Symmetry sectors of spinless fermions on the complete graph of five sites

The bonds ⟨ij⟩ are 1–2, 1–3, 1–4, 1–5, 2–3, 2–4, 2–5, 3–4, 3–5, 4–5. N fermions have H = Σ [V nᵢnⱼ − t(cᵢ†cⱼ + cⱼ†cᵢ)]. Enclose the lowest eigenvalue E₀, and find its symmetry, for
  (a) N = 2; t = −1; V = 1
  (b) N = 2; t = 1; V = 1
  (c) N = 2; t = 1; V = −1
  (d) N = 2; t = 1; V = 2

(a) Label each site by its occupation, and order the creation operators by site. A symmetry relabels them, and reordering gives a sign. Split the 10 states by their signs under the site swap (1 2)(3 4) and the site swap (1 3)(2 4). In a sector, the amplitudes of a few configurations fix the rest, and each row below gives Hψ at one of them.

Sector (+ +), on 10001: one level, 4.

Sector (+ −), on 10100, 10010, 10001: [[1, 2, 2], [2, 1, 2], [1, 1, 0]]. Its characteristic polynomial is x³ − 2x² − 7x − 4 = (x − 4)(x + 1)². The lowest root is −1.

Sector (− +), on 11000, 10010, 10001: [[1, 2, 2], [2, 1, 2], [1, 1, 0]]. Its polynomial is that of (+ −).

Sector (− −), on 11000, 10100, 10001: [[1, 2, 2], [2, 1, 2], [1, 1, 0]]. Its polynomial is that of (+ −).

So E₀ = −1, in sectors (+ −), (− +) and (− −). Every level of the other sector is at least 5.00 higher. A bound from the fully symmetric sector alone would have been false.

(b) Split the 10 states by their signs under the site swap (1 2)(3 4) and the site swap (1 3)(2 4).

Sector (+ +), on 10001: one level, −2.

Sector (+ −), on 10100, 10010, 10001: [[1, −2, −2], [−2, 1, −2], [−1, −1, 2]]. Its polynomial is x³ − 4x² − 3x + 18 = (x − 3)²(x + 2). The lowest root is −2.

Sector (− +), on 11000, 10010, 10001: [[1, −2, −2], [−2, 1, −2], [−1, −1, 2]]. Its polynomial is that of (+ −).

Sector (− −), on 11000, 10100, 10001: [[1, −2, −2], [−2, 1, −2], [−1, −1, 2]]. Its polynomial is that of (+ −).

So E₀ = −2, in sectors (+ +), (+ −), (− +) and (− −).

(c) Split the 10 states by their signs under the site swap (1 2)(3 4) and the site swap (1 3)(2 4).

Sector (+ +), on 10001: one level, −4.

Sector (+ −), on 10100, 10010, 10001: [[−1, −2, −2], [−2, −1, −2], [−1, −1, 0]]. Its polynomial is x³ + 2x² − 7x + 4 = (x − 1)²(x + 4). The lowest root is −4.

Sector (− +), on 11000, 10010, 10001: [[−1, −2, −2], [−2, −1, −2], [−1, −1, 0]]. Its polynomial is that of (+ −).

Sector (− −), on 11000, 10100, 10001: [[−1, −2, −2], [−2, −1, −2], [−1, −1, 0]]. Its polynomial is that of (+ −).

So E₀ = −4, in sectors (+ +), (+ −), (− +) and (− −).

(d) Split the 10 states by their signs under the site swap (1 2)(3 4) and the site swap (1 3)(2 4).

Sector (+ +), on 10001: one level, −1.

Sector (+ −), on 10100, 10010, 10001: [[2, −2, −2], [−2, 2, −2], [−1, −1, 3]]. Its polynomial is x³ − 7x² + 8x + 16 = (x − 4)²(x + 1). The lowest root is −1.

Sector (− +), on 11000, 10010, 10001: [[2, −2, −2], [−2, 2, −2], [−1, −1, 3]]. Its polynomial is that of (+ −).

Sector (− −), on 11000, 10100, 10001: [[2, −2, −2], [−2, 2, −2], [−1, −1, 3]]. Its polynomial is that of (+ −).

So E₀ = −1, in sectors (+ +), (+ −), (− +) and (− −).